11 + 8 + 2 unequal charges on the sphere S² with the inverse-cube repulsion 1/r³

21 classical particles lie on the unit sphere in ℝ³: 11 of kind A with charge q = 1, 8 of kind B with charge q = 2 and 2 of kind C with charge q = 3. A pair at chord distance r has the energy qq′ times 1/r³. Enclose the lowest total energy E₀.

Bounds are rounded outwards (lower ones down, upper ones up). Unless stated otherwise, gaps come from the printed bounds, and shares of the gap are rounded so that they add up.

With t = x·y = 1 − r²/2, two unit charges have f(t) = 1/(2 − 2t)^(3/2). The zonal polynomials of S² are P₁ = t, P₂ = (3t² − 1)/2, P₃ = (5t³ − 3t)/2, P₄ = (35t⁴ − 30t² + 3)/8, … By the addition theorem, Σ_ij z_i z_j P_k(t_ij) ≥ 0 for any weights z.

First take z = q. Then any h = Σ c_k P_k ≤ f with c₁, c₂, … ≥ 0 gives E₀ ≥ [1089c₀ − 61h(1)]/2, as Σq = 33 and Σq² = 61. That is the Delsarte–Yudin problem for M = 1089/61 ≈ 17.852 equal particles. If their low multipoles vanished, a particle's partners would have Σ t^j = M⟨t^j⟩ − 1, with the uniform average ⟨t^j⟩, that is −1, 4.9508, −1, 2.5705, −1, 1.5504, … The best h of degree m touches f at the nodes t of their Gauss or Radau rule, with weights w, and proves 30.5 Σ w f. The table uses the unrounded t and w.
m | t (w) | f(t) | lower bound
1 | −0.059 (16.85) | 0.3243 | 166
2 | −1 (4.16), 0.249 (12.69) | 0.1250, 0.5435 | 226
3 | −0.611 (8.23), 0.467 (8.63) | 0.1729, 0.9079 | 282.2
4 | −1 (1.78), −0.359 (8.31), 0.557 (6.76) | 0.1250, 0.2231, 1.198 | 310.4
5 | −0.809 (4.21), −0.138 (7.08), 0.608 (5.56) | 0.1453, 0.2913, 1.441 | 326.1
6 | −1 (0.72), −0.703 (4.39), −0.072 (6.45), 0.618 (5.3) | 0.1250, 0.1591, 0.3184, 1.499 | 328.7

A single h touches f at the same t for all pairs, whatever their charges. Instead give pairs of the kinds a and b their own h_ab = c_ab + Σ G_k[a, b] P_k ≤ f. If the matrices G_k are positive semidefinite, each multipole term T_k = ½ Σ_ij q_i q_j G_k[a_i, a_j] P_k(t_ij) is nonnegative, and E is a constant plus Σ_pairs qq′(f − h_ab) + Σ T_k. A certificate of degree 3, checked in interval arithmetic, is
h_AA = 0.7304 + 1.443 P₁ + 1.175 P₂ + 0.73 P₃
h_AB = 0.7162 + 1.301 P₁ + 1.002 P₂ + 0.552 P₃
h_AC = 0.6971 + 1.192 P₁ + 0.873 P₂ + 0.437 P₃
h_BB = 0.6937 + 1.174 P₁ + 0.856 P₂ + 0.419 P₃
h_BC = 0.6699 + 1.075 P₁ + 0.745 P₂ + 0.331 P₃
h_CC = 0.6442 + 0.985 P₁ + 0.649 P₂ + 0.262 P₃
The G_k pass an exact positivity test, with determinants 3.7×10⁻⁷, 3.5×10⁻⁷, 2.4×10⁻⁷. The constant is qq′c_ab for each pair, less ½q² Σ_k G_k[a, a] for each particle:
E₀ ≥ 55 × 0.7304 + 176 × 0.7162 + 66 × 0.6971 + 112 × 0.6937 + 96 × 0.6699 + 9 × 0.6442 − 5.5 × 3.348 − 16 × 2.449 − 9 × 1.896 = 285.3724.

Semidefinite programs give the best certificates. The middle columns are the dual optimum's nearest shell with at least 0.05 partners, as t (partners), and are uncertified.
degree | A around A | A around B | A around C | B around B | B around C | C around C | lower bound | seconds
1 | −0.008 (10) | −0.038 (11) | −0.068 (11) | −0.07 (7) | −0.101 (8) | −0.133 (1) | 166 | 0.1
2 | 0.32 (7.23) | 0.278 (7.95) | 0.237 (9.91) | 0.233 (5.64) | 0.19 (5.53) | 0.145 (0.46) | 227 | 0.2
3 | 0.553 (5.34) | 0.501 (5.02) | 0.453 (6.76) | 0.445 (4.27) | 0.391 (3.22) | 0.332 (0.75) | 285.4 | 0.2
5 | 0.722 (3.39) | 0.657 (2.81) | 0.595 (4.46) | 0.58 (3.05) | 0.505 (2.24) | 0.418 (0.6) | 337.16 | 0.3
8 | 0.749 (1.41) | 0.683 (3.61) | 0.634 (5.21) | 0.593 (2.08) | 0.529 (1.34) | −0.099 (0.65) | 345.56 | 0.6
13 | 0.747 (1.36) | 0.684 (3.51) | 0.635 (5.64) | 0.605 (2.13) | 0.541 (0.84) | −0.118 (0.76) | 346.07 | 1.0
22 | 0.747 (1.34) | 0.684 (3.54) | 0.635 (5.6) | 0.605 (2.09) | 0.541 (0.88) | −0.144 (0.58) | 346.07 | 2.5

The best of 800 numerical descents (point group C1) has its nearest pairs in these ranges (up to four in a row).
pairs | t (partners) | energy of all such pairs
A around A | 0.77 to 0.72 (1.82), 0.29 to 0.07 (2.55), −0.01 (0.18), −0.09 to −0.2 (1.64) | 42.653
A around B | 0.71 to 0.63 (3.38), 0.16 to −0.002 (2.63), −0.13 to −0.22 (1.63), −0.54 to −0.76 (3) | 139.178
A around C | 0.66 to 0.62 (4), 0.09 to −0.03 (3), −0.22 (0.5), −0.53 to −0.64 (2) | 50.509
B around B | 0.64 to 0.55 (2.25), 0.07 to −0.14 (2.5), −0.6 to −0.68 (1.75), −0.99 to −1 (0.5) | 70.791
B around C | 0.56 to 0.55 (1), 0.04 to −0.06 (3), −0.4 to −0.46 (1.5), −0.67 to −0.74 (2) | 35.209
C around C | 0.49 (1) | 8.742
So 346.07 ≤ E₀ ≤ 347.09. Relative to the upper bound, the gap is 5.3% with a single h of degree 6, and with matrices 52% at degree 1, 35% at 2, 18% at 3, 2.9% at 5, 0.44% at 8, 0.29% at 13 and 0.29% at 22.

From unrounded values, the last gap comes from T₂ (12%), f − h on AB pairs (12%), f − h on BB pairs (10%), T₃ (8%) and other terms, each no larger (58% in all). In the degree-22 certificate, the top eigenvectors of G₁, G₂, …, times the charges, weight a C 2.18, 1.91, 1.59, 1.23, 0.81, 0.29, −0.42, −1.54 times as much as an A, against the charge ratio 3.